A rank-one comparison for the transverse-field Ising model on a bow tie

Each site has a spin ½ with Pauli matrices X, Y, Z, and a string is a product of these. Enclose the lowest eigenvalue E₀ of
  (a) H = Z₁Z₂ − Z₁Z₃ − Z₂Z₃ − Z₃Z₄ − Z₃Z₅ + Z₄Z₅ − 3X₁ − 3X₂ − 3X₃ − 3X₄ − 3X₅
  (b) H = −2Z₁Z₂ − Z₁Z₃ − Z₂Z₃ − Z₃Z₄ − Z₃Z₅ − 2Z₄Z₅ − 3X₁ − 3X₂ − 3X₃ − 3X₄ − 3X₅
  (c) H = Z₁Z₂ + 2Z₁Z₃ + 2Z₂Z₃ + 2Z₃Z₄ + 2Z₃Z₅ + Z₄Z₅ − 3X₁ − 3X₂ − 3X₃ − 3X₄ − 3X₅

Bounds, including intermediate ones, are rounded outwards (lower ones down, upper ones up). Percentages come from the rounded numbers as printed.

(a) Write H = T + V, with T the field. Flipping all spins changes neither. In the Z basis and in binary order from all up, with the first spin kept up, V = −2, −2, −2, 2, 6, 2, 2, 2, −2, −2, −2, 2, 2, −2, −2, −2. Adding the two minima gives E₀ ≥ −15 − 2 = −17.

By Perron–Frobenius the ground state is even under that flip, and an even excitation of T's ground state φ reverses at least two X's. In the even sector, T's lowest level is −15 and its next is Δ = 2(3 + 3) = 12 higher, so there T ≥ −3 − 12|φ⟩⟨φ|. With D = V + 12.43, this gives H + 15.43 ≥ D − Δ|φ⟩⟨φ|. As D is positive, the right side is nonnegative just when ⟨φ|D⁻¹|φ⟩ ≤ 1/Δ, and φ weights all configurations equally. Counting equal values of V together, 16⟨φ|D⁻¹|φ⟩ is
  9/10.43 + 6/14.43 + 1/18.43 ≤ 1.3330 ≤ 16/12,
which proves E₀ ≥ −15.43.

For an upper bound, take these blocks side by side (unnormalized, with Z = 1 on ↑):
  5|↑↑⟩ + 6|↑↓⟩ + 6|↓↑⟩ + 5|↓↓⟩ on sites 1 and 2, with ⟨X₁⟩ = ⟨X₂⟩ = 60/61, ⟨Z₁⟩ = ⟨Z₂⟩ = 0, ⟨Z₁Z₂⟩ = −11/61
  4|↑↑↑⟩ + 4|↑↑↓⟩ + 4|↑↓↑⟩ + 3|↑↓↓⟩ + 3|↓↑↑⟩ + 4|↓↑↓⟩ + 4|↓↓↑⟩ + 4|↓↓↓⟩ on sites 3, 4 and 5, with ⟨X₃⟩ = ⟨X₄⟩ = ⟨X₅⟩ = 56/57, ⟨Z₃⟩ = 0, ⟨Z₃Z₄⟩ = ⟨Z₃Z₅⟩ = 7/57, ⟨Z₄Z₅⟩ = −7/57
A term's mean is the product of its parts' means in the blocks. This gives ⟨H⟩ = −11/61 − 7/57 − 7/57 − 7/57 − 3·(60/61) − 3·(60/61) − 3·(56/57) − 3·(56/57) − 3·(56/57) ≤ −15.2924.

Hence −15.43 ≤ E₀ ≤ −15.2924, a gap of 47% of the trial energy's depth below the lowest level of the field alone (at −15). Numerically (uncertified) E₀ ≈ −15.4243, so the upper bound has 96% of the slack.

(b) Now V = −8, −2, −2, −4, 0, 2, 2, −4, −2, 4, 4, 2, 2, 4, 4, −2. Adding the two minima gives E₀ ≥ −15 − 8 = −23.

In the even sector, T's lowest level is −15 and its next is Δ = 2(3 + 3) = 12 higher, so there T ≥ −3 − 12|φ⟩⟨φ|. With D = V + 13.24, this gives H + 16.24 ≥ D − Δ|φ⟩⟨φ|. Then 16⟨φ|D⁻¹|φ⟩ is
  1/5.24 + 2/9.24 + 4/11.24 + 1/13.24 + 4/15.24 + 4/17.24 ≤ 1.3332 ≤ 16/12,
which proves E₀ ≥ −16.24.

For an upper bound, take these blocks side by side:
  4|↑↑⟩ + 3|↑↓⟩ + 3|↓↑⟩ + 4|↓↓⟩ on sites 1 and 2, with ⟨X₁⟩ = ⟨X₂⟩ = 24/25, ⟨Z₁⟩ = ⟨Z₂⟩ = 0, ⟨Z₁Z₂⟩ = 7/25
  7|↑↑↑⟩ + 4|↑↑↓⟩ + 4|↑↓↑⟩ + 5|↑↓↓⟩ + 5|↓↑↑⟩ + 4|↓↑↓⟩ + 4|↓↓↑⟩ + 7|↓↓↓⟩ on sites 3, 4 and 5, with ⟨X₃⟩ = 51/53, ⟨Z₃⟩ = 0, ⟨X₄⟩ = ⟨X₅⟩ = 48/53, ⟨Z₃Z₄⟩ = ⟨Z₃Z₅⟩ = 12/53, ⟨Z₄Z₅⟩ = 21/53
This gives ⟨H⟩ = −2·(7/25) − 12/53 − 12/53 − 2·(21/53) − 3·(24/25) − 3·(24/25) − 3·(51/53) − 3·(48/53) − 3·(48/53) ≤ −15.8860.

Hence −16.24 ≤ E₀ ≤ −15.8860, a gap of 40% of the trial energy's depth below the lowest level of the field alone (at −15). Numerically E₀ ≈ −16.1677, so the upper bound has 80% of the slack.

(c) Now V = 10, 4, 4, 2, −6, −4, −4, 2, 4, −2, −2, −4, −4, −2, −2, 4. Adding the two minima gives E₀ ≥ −15 − 6 = −21.

In the even sector, T's lowest level is −15 and its next is Δ = 2(3 + 3) = 12 higher, so there T ≥ −3 − 12|φ⟩⟨φ|. With D = V + 13.24, this gives H + 16.24 ≥ D − Δ|φ⟩⟨φ|. Then 16⟨φ|D⁻¹|φ⟩ is
  1/7.24 + 4/9.24 + 4/11.24 + 2/15.24 + 4/17.24 + 1/23.24 ≤ 1.3332 ≤ 16/12,
which proves E₀ ≥ −16.24.

For an upper bound, start from the state with X₁ = X₂ = X₃ = X₄ = X₅ = 1. With c = cos θ and s = sin θ, U = exp(iθG/2) has U†PU = cP + i·sPG if P anticommutes with G. Apply U in turn for
  G = Y₁Z₃, c₁ = 24/25, s₁ = −7/25
  G = Z₃Y₄, c₂ = 24/25, s₂ = −7/25
  G = Y₂Z₃, c₃ = 24/25, s₃ = −7/25
  G = Z₃Y₅, c₄ = 24/25, s₄ = −7/25
Only products of the fixed strings have nonzero means in the starting state, so ⟨Z₁Z₂⟩ = s₁s₃ = 49/625, ⟨Z₁Z₃⟩ = s₁ = −7/25, ⟨Z₂Z₃⟩ = s₃ = −7/25, ⟨Z₃Z₄⟩ = s₂ = −7/25, ⟨Z₃Z₅⟩ = s₄ = −7/25, ⟨Z₄Z₅⟩ = s₂s₄ = 49/625, ⟨X₁⟩ = c₁ = 24/25, ⟨X₂⟩ = c₃ = 24/25, ⟨X₃⟩ = c₁c₂c₃c₄ = 331776/390625, ⟨X₄⟩ = c₂ = 24/25, ⟨X₅⟩ = c₄ = 24/25. This gives ⟨H⟩ = 49/625 + 2·(−7/25) + 2·(−7/25) + 2·(−7/25) + 2·(−7/25) + 49/625 − 3·(24/25) − 3·(24/25) − 3·(331776/390625) − 3·(24/25) − 3·(24/25) ≤ −16.1512.

Hence −16.24 ≤ E₀ ≤ −16.1512, a gap of 7.7% of the trial energy's depth below the lowest level of the field alone (at −15). Numerically E₀ ≈ −16.2383, so the upper bound has 98% of the slack.